Which excitation classes a density-matrix bound needs: hydroxydiazene (HNNOH), (8e, 7o)

The model geometry is planar Cs, with these bond lengths in Å: N1–N2 1.23; N2–O 1.33; N1–H1 1.02; O–H2 0.98. Angles: O–N2–N1 113°, H1–N1–N2 107°, H2–O–N2 107°. Dihedrals: O–N2–N1–H1 180°, H2–O–N2–N1 0°. H is the Coulomb Hamiltonian of 8 electrons in the 7 natural orbitals of a ¹A′ CASSCF/def2-SVP solution, with 8 inner orbitals (8 a′) kept full. This finite model is defined by its integrals in double precision, and its lower bounds say nothing about the continuum.

Orbitals (Cs labels; main atomic weights):
1 (a″): O 2pπ
2 (a′): σ(N1–H1, N1–N2); N1 2p 47%, H1 1s 24%
3 (a′): σ(N1–N2); N1 2p 51%, N2 2p 30%
4 (a″): π(N1–N2); N1 2p 55%, N2 2p 42%
5 (a″): π*(N1–N2); N2 2p 50%, N1 2p 44%
6 (a′): σ*(N1–N2); N2 2p 30%, N1 2p 28%, N1 2s 20%
7 (a′): σ*(N1–H1); H1 1s 53%, N1 2p 32%

The determinant Φ with occupations |2222000⟩ lies at −184.6797 hartree. E is H's lowest singlet eigenvalue, in millihartree (mEh) from there, and −E will be called the correlation energy. If operators are sorted by whether each index is filled or empty in Φ, which classes tighten the lower bound?

Energy bounds are rounded outwards (lower ones down, upper ones up). The gaps and percentages that follow come from the printed numbers.

⟨H⟩ is linear in the one- and two-electron density matrices (the moments), so its minimum under conditions that every state obeys is a lower bound, here certified in interval arithmetic. The minimizing moments are called the optimum. With annihilators a, occupations n = a†a and their total N, ⟨B†B⟩ ≥ 0 for any linear combination B of monomials aa (D), a†a† (Q) or a†a (G). For aaa (T1) or a†aa (T2), the three-electron terms cancel in ⟨B†B + BB†⟩ ≥ 0. The moments are spin-invariant, and obey the sum rules ⟨X(N − 8)⟩ = ⟨XS_z⟩ = 0 for X = 1 or a†a.

Full CI (254 ¹A′ functions) gives a state Ψ with the leading weights |2222000⟩ 0.941, |2220200⟩ 0.030, |2211110⟩ 0.0070, |2121110⟩ 0.0034, |2112002⟩ 0.0028, |2022002⟩ 0.0027 and occupations 1.999, 1.980, 1.977, 1.923, 0.078, 0.023, 0.021. Ψ proves E ≤ −105.956 and is numerically exact, so a lower bound's gap to that is its own slack. DQG gives E ≥ −111.61 in 0.3 s, a gap of 5.654 mEh, or 5.3% of the correlation energy.

Write o for an annihilator on the filled orbitals 1, 2, 3 and 4, and v for one on the empty 5, 6 and 7. The column Φ has ⟨B†B⟩, or ⟨B†B + BB†⟩, in Φ for a monomial B on distinct spin orbitals. Moments are uncertified. Barring one class of monomials from the B of DQG gives:
class | monomials | Φ | E ≥ without it | factor on the gap
oo (D) | C(8,2) = 28 | 1 | −114.69 | ×1.54
ov (D) | 8×6 = 48 | 0 | −111.88 | ×1.05
vv (D) | C(6,2) = 15 | 0 | −114.69 | ×1.54
o†o† (Q) | C(8,2) = 28 | 0 | −115.68 | ×1.72
o†v† (Q) | 8×6 = 48 | 0 | −112.43 | ×1.15
v†v† (Q) | C(6,2) = 15 | 1 | −114.93 | ×1.59
o†o (G) | 8×8 = 64 | 0 | −128.5 | ×3.99
o†v (G) | 8×6 = 48 | 0 | −455 | ×61.7
v†o (G) | 6×8 = 48 | 1 | −455 | ×61.7
v†v (G) | 6×6 = 36 | 0 | −133.0 | ×4.78

Without vv, the optimum violates D, for example on orbitals 4 [π(N1–N2)], 5 [π*(N1–N2)] and 7 [σ*(N1–H1)]. Take B₁ = a₄↓a₄↑, B₂ = a₅↓a₅↑ and B₃ = a₇↓a₇↑.
rounded mean of | Ψ | optimum
B₁†B₁ = n₄↑n₄↓ | 0.955 | 0.954
B₂†B₂ = n₅↑n₅↓ | 0.032 | 0.036
B₃†B₃ = n₇↑n₇↓ | 0.007 | 0.008
B₁†B₂ = a†₄↑a†₄↓a₅↓a₅↑ | −0.172 | −0.185
B₁†B₃ = a†₄↑a†₄↓a₇↓a₇↑ | −0.004 | −0.018
B₂†B₃ = a†₅↑a†₅↓a₇↓a₇↑ | 0.002 | −0.011
For B = B₁ + 4B₂ + 3B₃, the last column gives ⟨B†B⟩ = 0.954 + 16×0.036 + 9×0.008 − 8×0.185 − 6×0.018 − 24×0.011 = −0.250, against 0.178 in Ψ.

Without o†o†, the optimum violates Q, for example on orbitals 2 [σ(N1–H1, N1–N2)], 4 [π(N1–N2)] and 5 [π*(N1–N2)]. Take B₁ = a†₅↑a†₅↓, B₂ = a†₄↑a†₄↓ and B₃ = a†₂↑a†₂↓.
rounded mean of | Ψ | optimum
B₁†B₁ = (1−n₅↑)(1−n₅↓) = 1 − n₅↑ − n₅↓ + n₅↑n₅↓ | 0.954 | 0.948
B₂†B₂ = (1−n₄↑)(1−n₄↓) = 1 − n₄↑ − n₄↓ + n₄↑n₄↓ | 0.032 | 0.037
B₃†B₃ = (1−n₂↑)(1−n₂↓) = 1 − n₂↑ − n₂↓ + n₂↑n₂↓ | 0.005 | 0.005
B₁†B₂ = a₅↓a₅↑a†₄↑a†₄↓ = a†₄↑a†₄↓a₅↓a₅↑ | −0.172 | −0.187
B₁†B₃ = a₅↓a₅↑a†₂↑a†₂↓ = a†₂↑a†₂↓a₅↓a₅↑ | −0.010 | −0.042
B₂†B₃ = a₄↓a₄↑a†₂↑a†₂↓ = a†₂↑a†₂↓a₄↓a₄↑ | 0.002 | −0.008
For B = B₁ + 3B₂ + 3B₃, the last column gives ⟨B†B⟩ = 0.948 + 9×0.037 + 9×0.005 − 6×0.187 − 6×0.042 − 18×0.008 = −0.192, against 0.231 in Ψ.

Without o†v, the optimum violates G, for example on orbitals 2 [σ(N1–H1, N1–N2)], 4 [π(N1–N2)], 5 [π*(N1–N2)] and 7 [σ*(N1–H1)]. Take B₁ = a†₅↑a₄↑, B₂ = a†₄↓a₅↓ and B₃ = a†₂↑a₇↑.
rounded mean of | Ψ | optimum
B₁†B₁ = n₄↑(1−n₅↑) = n₄↑ − n₄↑n₅↑ | 0.960 | 0.927
B₂†B₂ = (1−n₄↓)n₅↓ = n₅↓ − n₄↓n₅↓ | 0.037 | 0.072
B₃†B₃ = (1−n₂↑)n₇↑ = n₇↑ − n₂↑n₇↑ | 0.006 | 0.072
B₁†B₂ = a†₄↑a₅↑a†₄↓a₅↓ = a†₄↑a†₄↓a₅↓a₅↑ | −0.172 | −0.258
B₁†B₃ = a†₄↑a₅↑a†₂↑a₇↑ = −a†₂↑a†₄↑a₇↑a₅↑ | 0.007 | 0.188
B₂†B₃ = a†₅↓a₄↓a†₂↑a₇↑ = −a†₂↑a†₅↓a₇↑a₄↓ | −0.003 | 0.000
For B = B₁ + 3B₂ − 2B₃, the last column gives ⟨B†B⟩ = 0.927 + 9×0.072 + 4×0.072 − 6×0.258 − 4×0.188 − 12×0.000 = −0.437, against 0.293 in Ψ.

Now add one three-index class to DQG. An eigenvalue is the least value of a condition's mean square over B with coefficients of norm 1, here at the DQG optimum (– if above −10⁻⁵).
class | monomials | Φ | eigenvalue | E ≥ | gap closed
ooo (T1) | C(8,3) = 56 | 1 | – | −111.61 | 0%
oov (T1) | C(8,2)×6 = 168 | 0 | −0.0034 | −109.15 | 44%
ovv (T1) | 8×C(6,2) = 120 | 0 | −0.0032 | −109.69 | 34%
vvv (T1) | C(6,3) = 20 | 1 | – | −111.61 | 0%
o†oo (T2) | 8×C(8,2) = 224 | 0 | −0.00004 | −111.61 | 0%
o†ov (T2) | 8×8×6 = 384 | 0 | −0.0027 | −109.38 | 39%
o†vv (T2) | 8×C(6,2) = 120 | 1 | – | −111.61 | 0%
v†oo (T2) | 6×C(8,2) = 168 | 1 | – | −111.61 | 0%
v†ov (T2) | 6×8×6 = 288 | 0 | −0.0026 | −109.37 | 40%
v†vv (T2) | 6×C(6,2) = 90 | 0 | −0.00012 | −111.61 | 0%

Within oov, the DQG optimum violates T1, for example on orbitals 2 [σ(N1–H1, N1–N2)], 3 [σ(N1–N2)] and 6 [σ*(N1–N2)]. Take B₁ = a₆↑a₂↓a₂↑ and B₂ = a₆↑a₃↑a₂↓ (braces are anticommutators).
rounded mean of | Ψ | DQG
{B₁†, B₁} = n₂↑n₂↓n₆↑ + (1−n₂↑)(1−n₂↓)(1−n₆↑) = 1 − n₂↑ − n₂↓ − n₆↑ + n₂↑n₂↓ + n₂↑n₆↑ + n₂↓n₆↑ | 0.0096 | 0.0087
{B₂†, B₂} = n₂↓n₃↑n₆↑ + (1−n₂↓)(1−n₃↑)(1−n₆↑) | 0.0046 | 0.0029
{B₁†, B₂} = −[n₂↓n₆↑ − (1−n₂↓)(1−n₆↑)]a†₂↑a₃↑ = (1 − n₂↓ − n₆↑)a†₂↑a₃↑ | −0.0061 | −0.0060
In the last column the cross term's size exceeds the Cauchy–Schwarz limit √(0.0087×0.0029) = 0.0050. For B = B₁ + 2B₂, ⟨B†B + BB†⟩ = 0.0087 + 4×0.0029 − 4×0.0060 = −0.0037, against 0.0036 in Ψ. Alone, this 2×2 block gives E ≥ −111.58, closing 0.5% of the gap.

Two classes in the same B also bring their cross terms. The best six of the 21 pairs within T1 or T2:
pair | their separate shares | E ≥ | gap closed
o†ov with v†vv | 39% and 0% | −108.14 | 61%
o†oo with v†ov | 0% and 40% | −108.19 | 60%
o†ov with v†ov | 39% and 40% | −108.33 | 58%
oov with ovv | 44% and 34% | −108.40 | 57%
o†vv with v†ov | 0% and 40% | −108.66 | 52%
ooo with ovv | 0% and 34% | −108.66 | 52%

Across o†ov and v†vv, the DQG optimum violates T2, for example on orbitals 4 [π(N1–N2)], 5 [π*(N1–N2)] and 6 [σ*(N1–N2)]. Take B₁ = a†₆↓a₆↑a₅↑ and B₂ = a†₄↓a₅↑a₄↑.
rounded mean of | Ψ | DQG
{B₁†, B₁} = n₅↑n₆↑(1−n₆↓) + (1−n₅↑)(1−n₆↑)n₆↓ = n₆↓ + n₅↑n₆↑ − n₅↑n₆↓ − n₆↑n₆↓ | 0.0042 | 0.0028
{B₂†, B₂} = n₄↑(1−n₄↓)n₅↑ + (1−n₄↑)n₄↓(1−n₅↑) | 0.0014 | 0.0007
{B₁†, B₂} = −[n₅↑ + (1−n₅↑)]a†₄↓a†₆↑a₆↓a₄↑ = −a†₄↓a†₆↑a₆↓a₄↑ | −0.0015 | −0.0019
In the last column the cross term's size exceeds the Cauchy–Schwarz limit √(0.0028×0.0007) = 0.0014. For B = B₁ + 2B₂, ⟨B†B + BB†⟩ = 0.0028 + 4×0.0007 − 4×0.0019 = −0.0020, against 0.0038 in Ψ. Alone, this 2×2 block gains next to nothing.

Across o†oo and v†ov, the DQG optimum violates T2, for example on orbitals 2 [σ(N1–H1, N1–N2)], 3 [σ(N1–N2)], 6 [σ*(N1–N2)] and 7 [σ*(N1–H1)]. Take B₁ = a†₆↓a₇↑a₂↑, B₂ = a†₆↓a₇↑a₃↑ and B₃ = a†₂↓a₃↑a₂↑.
rounded mean of | Ψ | DQG
{B₁†, B₁} = n₂↑(1−n₆↓)n₇↑ + (1−n₂↑)n₆↓(1−n₇↑) = n₆↓ − n₂↑n₆↓ + n₂↑n₇↑ − n₆↓n₇↑ | 0.0061 | 0.0069
{B₂†, B₂} = n₃↑(1−n₆↓)n₇↑ + (1−n₃↑)n₆↓(1−n₇↑) | 0.0078 | 0.0063
{B₃†, B₃} = n₂↑(1−n₂↓)n₃↑ + (1−n₂↑)n₂↓(1−n₃↑) | 0.0026 | 0.0019
{B₁†, B₂} = [(1−n₆↓)n₇↑ − n₆↓(1−n₇↑)]a†₂↑a₃↑ = −(n₆↓ − n₇↑)a†₂↑a₃↑ | −0.0063 | −0.0065
{B₁†, B₃} = [n₂↑ + (1−n₂↑)]a†₂↓a†₇↑a₆↓a₃↑ = a†₂↓a†₇↑a₆↓a₃↑ | −0.0019 | −0.0031
{B₂†, B₃} = −[n₃↑ + (1−n₃↑)]a†₂↓a†₇↑a₆↓a₂↑ = −a†₂↓a†₇↑a₆↓a₂↑ | 0.0013 | 0.0004
For B = B₁ + B₂ + B₃, the last column gives ⟨B†B + BB†⟩ = 0.0069 + 0.0063 + 0.0019 − 2×0.0065 − 2×0.0031 + 2×0.0004 = −0.0033, against 0.0027 in Ψ. Alone, this 3×3 block gives E ≥ −111.51, closing 1.8% of the gap.

From the best pair, classes are added according to the eigenvalue that they expose at the last optimum.
added | eigenvalue | spin-adapted operators | E ≥ | gap over −E | DQG gap closed | seconds
o†ov, v†vv | −0.0045 | 180 | −108.14 | 2.1% | 61% | 0.6
v†ov | −0.00099 | 288 | −107.770 | 1.7% | 68% | 0.8
v†oo | −0.00083 | 354 | −106.609 | 0.62% | 88% | 1.6
o†oo | −0.00025 | 442 | −106.354 | 0.38% | 93% | 2.4
o†vv | −0.00009 | 490 | −106.253 | 0.28% | 95% | 3.0
ooo, oov, ovv, vvv | not calculated | 637 | −106.253 | 0.28% | 95% | 2.1

With 28% of the operators, o†ov and v†vv bring 65% of what all of T1 and T2 bring.